Dicke model of 2 + 10 qubits with a direct dipole coupling

Qubits with Pauli matrices X, Y, Z form groups of N = 2 and 10, and Σₛ sums over group s. They couple to an untruncated mode through q = a + a† and yₛ = ΣₛXᵢ/√Nₛ. In units of a's quantum,
H = a†a + 0.5Σ₁Zᵢ + 2Σ₂Zᵢ + 0.6qy₁ + 0.3qy₂ − 0.1y₂².
Enclose the ground energy E over all spin sectors, and ⟨q²⟩.

Bounds are rounded outwards (lower ones down, upper ones up), and product states' energies are rounded up. Gaps come from the printed numbers.

With |A|² = A†A, a†a = |a − a†|²/4 + q²/4 − 1/2, so the commuting coordinates x = (q, y₁, y₂) have the potential xᵀKx/4, with K = [1, 1.2, 0.6; 1.2, 0, 0; 0.6, 0, −0.4]. The qubits' splittings are Δ = 1, 4. If each group were an oscillator (Holstein–Primakoff), the squared frequencies would be the eigenvalues of diag(1, 1, 4)(K + diag(0, 1, 4)), so z³ − 16.4z² + 26.92z + 7.776 = 0 and z ≈ −0.250, 2.14, 14.5. A negative root means that ⟨X⟩ = 0 is unstable at large N, so there is no estimate. A product state with ⟨X⟩ = 0.78, 0.076, and each mode in its best Gaussian state, gives E ≤ −21.211. Ritz's method on 1023 permutation-symmetric states about ⟨X⟩ = 0 gives E ≤ −21.399, a gain of C ≈ 0.188.

From below, subtract |A|²/4 for one operator A on each mode and each qubit, as if the ground state were a Gaussian in x.
For a: A = (a − a†) + 0.8q + 0.838y₁ + 0.132y₂. Its commutator leaves (0.8 − 1)/2 = −0.1.
For a qubit of group 1: A = −icY + 1.312(X − y₁/√2) + (0.538q + 1.007y₁ − 0.016y₂)/√2. Its own X has the weight 1.312 + (1.007 − 1.312)/2 = 1.1595, so c = 1/1.1595 ≈ 0.86244 makes the commutator supply 0.5Z. In the sum over the group, Σ(X − y/√N)² = N − y² and its cross terms cancel, so the group costs 2(c² + 1.312²)/4 ≤ 1.233.
For a qubit of group 2: A = −icY + 2.015(X − y₂/√10) + (0.263q − 0.05y₁ + 1.908y₂)/√10. Its own X has the weight 2.015 + (1.908 − 2.015)/10 = 2.0043, so c = 4/2.0043 ≈ 1.9957, and the cost is 10(c² + 2.015²)/4 ≤ 20.108.
Let W's rows be the linear forms in x that end each A. What is left of K is
K + diag(0, 1.312², 2.015²) − WᵀW = [0.001387, 0.000984, 0.001204; 0.000984, 0.002551, 0.000896; 0.001204, 0.000896, 0.002081].
That is positive semidefinite, with the nonzero pivots 0.0014, 0.0019, 0.0010, so E ≥ −0.1 − 1.233 − 20.108 = −21.441.

With more digits, and with parts of W left out:
restriction | lower bound | gap/C | time
no x in the mode's A (adiabatic) | −21.715 | 1.7 | 20 ms
W diagonal | −22.528 | 6.0 | 10 ms
no q in the qubits' A | −21.668 | 1.4 | 10 ms
no y in the mode's A | −21.621 | 1.2 | 10 ms
no restriction | −21.439 | 0.21 | 10 ms

Re-optimized squares give H + 0.05q² ≥ −21.315 and H − 0.05q² ≥ −21.636. Subtracting E ≤ −21.399 and dividing shows 1.68 ≤ ⟨q²⟩ ≤ 4.74 in the ground state, where a's vacuum has 1.

With one thing changed, and C taken afresh in each row:
change | product state's ⟨X⟩ | its energy | oscillator estimate | E | gap/C
mode–qubit couplings × 0.25 | 0, 0 | −21.100000 | −21.115510 | [−21.115104, −21.115066] | 0.0025
× 0.5 | 0, 0 | −21.10000 | −21.16011 | [−21.15731, −21.15652] | 0.014
× 0.75 | 0, 0 | −21.1000 | −21.2817 | [−21.2463, −21.2394] | 0.049
× 1.5 | 0.97, 0.238 | −22.294 | unstable | [−22.489, −22.360] | 2.0
× 2 | 0.994, 0.469 | −24.710 | unstable | [−24.879, −24.773] | 1.7
each N × 4 | 0.78, 0.077 | −84.549 | unstable | [−84.791, −84.671] | 0.98
each N × 20 | 0.78, 0.077 | −422.347 | unstable | [−422.590, −422.439] | 1.6